The anatomy of a DQG certificate for the H₄⁻ ring at 2.5 Å, (5e, 4o)

The 4 protons lie in order on a regular polygon with the side 2.5 Å. H is the Coulomb Hamiltonian of 5 electrons in the 4 natural orbitals of a ²B₁u CASSCF/cc-pVDZ solution. This finite model is defined by its integrals in double precision, and its lower bounds say nothing about the continuum.

Orbitals (D2h labels; main atomic weights):
1 (ag): σ; H2/H4 1s 65%, H1/H3 1s 32%
2 (b₂u): nonbonding; H1/H3 1s 96%
3 (b₁u): nonbonding; H2/H4 1s 98%
4 (ag): σ*; H1/H3 1s 67%, H2/H4 1s 32%

The determinant Φ with occupations |2210⟩ and unpaired spins up lies at −1.8292 hartree. E is H's lowest doublet eigenvalue, in millihartree (mEh) from there, and −E will be called the correlation energy. Which spin and symmetry blocks of the D, Q and G conditions carry the lower bound, and which squares hold its slack?

Energy bounds are rounded outwards (lower ones down, upper ones up). The gaps and percentages that follow come from the printed numbers, except the channels' shares in Φ and Ψ, which are rounded to add up to 100%.

⟨H⟩ is linear in the one- and two-electron density matrices (the moments), so its minimum under conditions that every state obeys is a lower bound, here certified in interval arithmetic. The minimizing moments are called the optimum. With annihilators a, occupations n = a†a and their total N, ⟨B†B⟩ ≥ 0 for any linear combination B of monomials aa (D), a†a† (Q) or a†a (G). For aaa (T1) or a†aa (T2), the three-electron terms cancel in ⟨B†B + BB†⟩ ≥ 0. T2′ is ⟨B†B + CC†⟩ ≥ 0, where C is of type a†aa and B adds single annihilators to it. The moments are averaged over the doublet (Φ's and Ψ's below, too), and obey the sum rules ⟨S²⟩ = 3/4 and ⟨X(N − 5)⟩ = 0 for X = 1 or a†a. So the 5 electrons form 4 singlet and 6 triplet pairs, and the 3 holes 3/2 and 3/2. The singlet operators are P(p,q) = (a_p↑a_q↓ + a_q↑a_p↓)/√2, P(p,p) = a_p↑a_p↓ and C(p,q) = (a†_p↑a_q↑ + a†_p↓a_q↓)/√2, and the triplets are represented by R(p,q) = a_p↑a_q↑ and M(p,q) = a†_p↑a_q↓. Each condition thus splits into a singlet and a triplet channel, which are matrices with a row for each operator.

Full CI (5 ²B₁u functions) gives a state Ψ with the leading weights |2210⟩ 0.715, |2012⟩ 0.158, |1211⟩ 0.10, |0212⟩ 0.027 and occupations 1.845, 1.684, 1.000, 0.470. Another doublet lies only about 13 mEh higher, so an optimum may resemble a mixture of states more than Ψ. Ψ proves E ≤ −130.235 and is numerically exact, so a lower bound's gap to that is its own slack. DQG gives E ≥ −147.02 in 0.02 s, a gap of 16.785 mEh, or 13% of the correlation energy.

The multipliers found write H − L = Σ w B†B, with L the bound and w ≥ 0 in mEh, up to the sum rules and the spin average. So in Φ the squares add up to −L = 147.02 mEh. These are the largest, with the leading terms of each normalized B (all such details are uncertified).
block | terms of B that annihilate Φ | its other terms | w | ⟨B†B⟩ in Φ | product
Q singlet Ag | 0.68 P†(2,2) − 0.50 P†(1,4) + 0.32 P†(1,1) + … | 0.42 P†(4,4) | 332 | 0.18 | 59.8
G singlet B₂u | 0.85 C(2,4) − 0.25 C(1,2) + … | 0.47 C(4,2) | 140 | 0.22 | 30.8
Q singlet B₁u | 0.90 P†(1,3) | 0.43 P†(3,4) | 309 | 0.091 | 28.1
G singlet B₁u | 0.70 C(3,4) + 0.56 C(1,3) | 0.33 C(4,3) + 0.29 C(3,1) | 166 | 0.099 | 16.4
That is 92% of the sum.

In Ψ they add up to the gap, and the bound would be exact if every B annihilated Ψ. These are the largest there.
block | terms of B that annihilate Φ | its other terms | w | ⟨B†B⟩ in Ψ | product
G singlet B₁u | 0.70 C(3,4) + 0.56 C(1,3) | 0.33 C(4,3) + 0.29 C(3,1) | 166 | 0.049 | 8.13
G singlet B₂u | 0.85 C(2,4) − 0.25 C(1,2) + … | 0.47 C(4,2) | 140 | 0.023 | 3.22
G triplet Ag | 0.86 M(1,4) + 0.38 M(2,2) + 0.20 M(1,1) + … | −0.25 M(3,3) − 0.06 M(4,1) | 52.5 | 0.020 | 1.05
Q triplet B₁u | 0.96 R†(1,3) | 0.27 R†(3,4) | 80.6 | 0.013 | 1.05
That is 80% of the sum.

Each channel's share of those two sums, over all its squares before rounding, and the bound without it:
channel | rows | in Φ | in Ψ | E ≥ without it | factor on the gap
D singlet | 10 | < 1% | < 1% | −147.02 | ×1.00
D triplet | 6 | < 1% | < 1% | −147.02 | ×1.00
Q singlet | 10 | 63% | 10% | −225.0 | ×5.65
Q triplet | 6 | 2% | 9% | −147.96 | ×1.06
G singlet | 16 | 32% | 67% | −190.6 | ×3.60
G triplet | 16 | 3% | 14% | −148.31 | ×1.08

Without the Q singlet, the optimum violates Q, for example on orbital 3 [nonbonding]. For B = a†₃↑a†₃↓, B†B = (1−n₃↑)(1−n₃↓) = 1 − n₃↑ − n₃↓ + n₃↑n₃↓ has the rounded mean 0.000 in Ψ, but −0.069 in that optimum.

Without the G singlet, the optimum violates G, for example on orbitals 2 [nonbonding] and 4 [σ*]. Take B₁ = a†₄↓a₂↓ and B₂ = a†₂↑a₄↑.
rounded mean of | Ψ | optimum
B₁†B₁ = n₂↓(1−n₄↓) = n₂↓ − n₂↓n₄↓ | 0.765 | 0.447
B₂†B₂ = (1−n₂↑)n₄↑ = n₄↑ − n₂↑n₄↑ | 0.158 | 0.113
B₁†B₂ = a†₂↓a₄↓a†₂↑a₄↑ = a†₂↑a†₂↓a₄↓a₄↑ | −0.336 | −0.303
In the last column the cross term's size exceeds the Cauchy–Schwarz limit √(0.447×0.113) = 0.225. For B = B₁ + 2B₂, ⟨B†B⟩ = 0.447 + 4×0.113 − 4×0.303 = −0.313, against 0.053 in Ψ.

Without the G triplet, the optimum violates G, for example on orbital 4 [σ*]. For B = a†₄↑a₄↓, B†B = (1−n₄↑)n₄↓ = n₄↓ − n₄↑n₄↓ has the mean 0.050 in Ψ, but −0.112 in that optimum.

Without the Q triplet, the optimum violates Q, for example on orbitals 1 [σ], 3 [nonbonding] and 4 [σ*]. Take B₁ = a†₃↑a†₄↑ and B₂ = a†₁↑a†₃↑.
rounded mean of | Ψ | optimum
B₁†B₁ = (1−n₃↑)(1−n₄↑) = 1 − n₃↑ − n₄↑ + n₃↑n₄↑ | 0.366 | 0.253
B₂†B₂ = (1−n₁↑)(1−n₃↑) = 1 − n₁↑ − n₃↑ + n₁↑n₃↑ | 0.022 | 0.004
B₁†B₂ = (1 − n₃↑)a†₁↑a₄↑ | −0.065 | −0.081
In the last column the cross term's size exceeds the Cauchy–Schwarz limit √(0.253×0.004) = 0.032. For B = B₁ + 3B₂, ⟨B†B⟩ = 0.253 + 9×0.004 − 6×0.081 = −0.197, against 0.174 in Ψ.

Dropping a single symmetry block of G gives these lower bounds, and factors on the gap.
symmetry | rows | singlet | triplet
Ag | 6 | −147.02 (×1.00) | −148.30 (×1.08)
B₃g | 2 | −147.02 (×1.00) | −147.02 (×1.00)
B₁u | 4 | −162.3 (×1.91) | −147.34 (×1.02)
B₂u | 4 | −159.5 (×1.74) | −147.02 (×1.00)

Adding three-index channels to DQG, one at a time:
added | rows | E ≥ | gap closed | seconds
T1 doublet | 20 | −136.53 | 62% | 0.02
T1 quartet | 4 | −147.02 | 0% | 0.02
T2′ doublet | 68 | −134.60 | 74% | 0.03
T2′ quartet | 24 | −145.05 | 12% | 0.02
all four | 116 | −132.087 | 89% | 0.05